A moment bootstrap for the extended Hubbard model on the star lattice at n = 1

Spin-½ electrons move on an infinite two-dimensional lattice with sites A, B, C, D, E and F in each cell. Each cell's bonds, with the far end's cell offset in brackets, are of two types:
  α (in triangles): A–B, A–C, B–C, D–E, D–F, E–F
  β (between triangles): A–D, E–B(1,0), F–C(0,1)
Each site has three bonds.

  H = Σ_bonds [−t T_ij + V q_i q_j] + Σ_sites (U/2) q_i²,

with T_ij = Σ_σ (c†_iσ c_jσ + h.c.) and q_i = n_i − 1. Here t = 1, V = 2 and U = 2. There is n = 1 electron per site, and e is the ground-state energy per site. Which families of operators raise the lower bound on e most?

Bounds on e are rounded outwards (lower ones down, upper ones up). Gaps and percentages come from the rounded bounds.

For any operators O_a, the matrix ⟨O_a† O_b⟩ is positive semidefinite. The expectation values (moments) of a ground state averaged over the symmetries of H obey this. So the least energy of all symmetric moments that do, and that have the given density, is a lower bound, which a sum of squares certifies. Sites are named by position, so B10 is site B of cell (1,0). The equation of motion
  [c↑(A00), H] = 2(n↓(A00) − ½) c↑(A00) − [c↑(B00) + c↑(C00) + c↑(D00)] + 2 [q(B00) + q(C00) + q(D00)] c↑(A00)
suggests which O to try.

Positive density matrices on single bonds, kept throughout, give e ≥ −4.1623. At that optimum the amplitudes g = ⟨c†_i↑ c_j↑⟩ around a site have Σg² = 3 × 0.4744² ≈ 0.675, above Pauli's limit ⟨n↑⟩(1 − ⟨n↑⟩) = 0.500 × 0.500 ≈ 0.250. Operators are taken from windows: those of radius 0 to 3, counted in bonds, around the sites A00 B00 hold 2, 5, 10 and 16 sites. Taking as O every c_i and c†_i in the largest window gives −3.3216. That optimum has Σg² = 3 × 0.241² ≈ 0.174. The site is empty, spin up, spin down or doubly occupied with probabilities 0.469, 0.031, 0.031 and 0.469, for which Cauchy–Schwarz allows 0.031(√0.469 + √0.469)² ≈ 0.058, so no state has these moments. Adding b_iσ = (2n_i,−σ − 1)c_iσ gives −2.8094. With windows of radius 0, 1, 2 and 3 this bound is −4.1623, −2.9232, −2.8144 and −2.8094.

Upper bounds come from trial states. Uncorrelated sites, filled at random so as to minimize just the on-site terms, have energy 0. A Hartree–Fock state (densities that differ by up to 1.42 on equivalent sites) gives e ≤ −1.4725. Separate strips holding 17/18 of the bonds, in matrix-product states of bond dimension 50, give e ≤ −1.4006. A gap is the distance from a lower bound to −1.4725, relative to the energy 1.4725 gained over the uncorrelated sites.

Each round now tries every remaining family and keeps the best. One-site operators fill the window of radius 3, and the others that of radius 2, which has 12 bonds. Here a pair i, j is a bond; a triple i, j, k is any three connected sites; l is two bonds from i; S is the spin. Adjoints and all spin components are included. The 4-site ρ is the density matrix of the sites A00 B00 C00 D00. A ground state also has ⟨[H, O]⟩ = 0, which is tried for number-conserving O of low degree whose equation needs no new moments. Trials above a size limit were skipped. Each entry is the rise of the rounded lower bound, in percent of the distance 1.3369 from −2.8094 to the upper bound, and 0 stands for anything under 0.05.
family | new moments at first | round 1 | round 2 | round 3 | round 4
{n_i, n_i², S_i, c†_i c_j} | 219 | 76.6 | 3.0 | 0.4 | 0.1
{c_i c_i, c_i c_j} | 77 | 11.6 | 0.6 | 0 | 0
q_i c_j | 160 | 75.0 | 5.7 | kept | kept
S_i c_j | 210 | 4.2 | 2.0 | 1.5 | kept
c†_i c_j c_j | 160 | 2.4 | 0.5 | 0.3 | 0.2
S_i S_j | 47 | 0 | 0 | 0 | 0
q_i q_j | 18 | 0 | 0 | 0 | 0
{c†_i b_j, b†_i b_j} | 456 | 3.1 | 0 | 0 | 0
c†_i c_j c_k | 971 | 0.8 | 0.8 | not tried | not tried
c†_i c_l | 51 | 0 | 0 | 0 | 0
S_i S_l | 36 | 0 | 0 | 0 | 0
4-site ρ | 464 | 77.4 | kept | kept | kept
⟨[H, O]⟩ = 0 | 0 | no equations | 0.1 | 0.2 | 0.1
Most of what {n_i, n_i², S_i, c†_i c_j} offered in round 1 is also supplied by 4-site ρ. Most of what q_i c_j offered in round 1 is also supplied by 4-site ρ.

In the ladder each row adds to those above it. The last columns are some uncertified means at one optimum. Sums and limits use their unrounded values.
added | moments | largest matrix | seconds for this solve alone | lower bound | gap | q_i² | T_ij on α | q_i q_j on α | T_ij on β | q_i q_j on β | Σg² | its Cauchy–Schwarz limit
bonds only | 18 | 4 | <0.1 | −4.1623 | 183% | 0.658 | 1.897 | −0.658 | 1.897 | −0.658 | 0.675 | 0.225
c_i | 35 | 16 | <0.1 | −3.3216 | 126% | 0.938 | 0.963 | −0.938 | 0.963 | −0.938 | 0.174 | 0.058
b_i | 77 | 32 | <0.1 | −2.8094 | 91% | 0.787 | 0.682 | −0.787 | 1.107 | −0.787 | 0.135 | 0.168
4-site ρ | 541 | 36 | 1 | −1.7741 | 20% | 0.618 | 0.748 | −0.239 | 1.351 | −0.491 | 0.184 | 0.236
q_i c_j | 681 | 56 | 1 | −1.6983 | 15% | 0.639 | 0.713 | −0.251 | 1.228 | −0.507 | 0.158 | 0.231
S_i c_j | 951 | 80 | 2 | −1.6789 | 14% | 0.648 | 0.702 | −0.257 | 1.197 | −0.514 | 0.151 | 0.228
c†_i c_j c_j | 1255 | 104 | 3 | −1.6765 | 14% | 0.644 | 0.700 | −0.255 | 1.202 | −0.510 | 0.152 | 0.229
A spin with three neighbours has Σ_j S_i·S_j ≥ −1.25. In the row 'b_i', a site holds a spin with probability 0.214, which allows −0.268, yet the sum is −0.289. The later rows respect this to 0.01.

From the bound −1.6765 after round 4, leaving out c_i costs 0.0887; q_i c_j costs 0.0631; 4-site ρ costs 0.0402; S_i c_j costs 0.0175; b_i costs 0.0097; c†_i c_j c_j costs 0.0024.

The gap 0.2040 of the best bound splits among the terms of H by the difference of their uncertified means:
term | coefficient per site | mean in the bound | in the best trial state | part of the gap
q_i² | 1 | 0.644 | 0.668 | 0.024
T_ij on α bonds | −1 | 0.700 | 0.609 | 0.091
q_i q_j on α bonds | 2 | −0.255 | −0.217 | 0.076
T_ij on β bonds | −0.5 | 1.202 | 1.150 | 0.026
q_i q_j on β bonds | 1 | −0.510 | −0.523 | −0.013

Result: −1.6765 ≤ e ≤ −1.4725, a gap of 14%.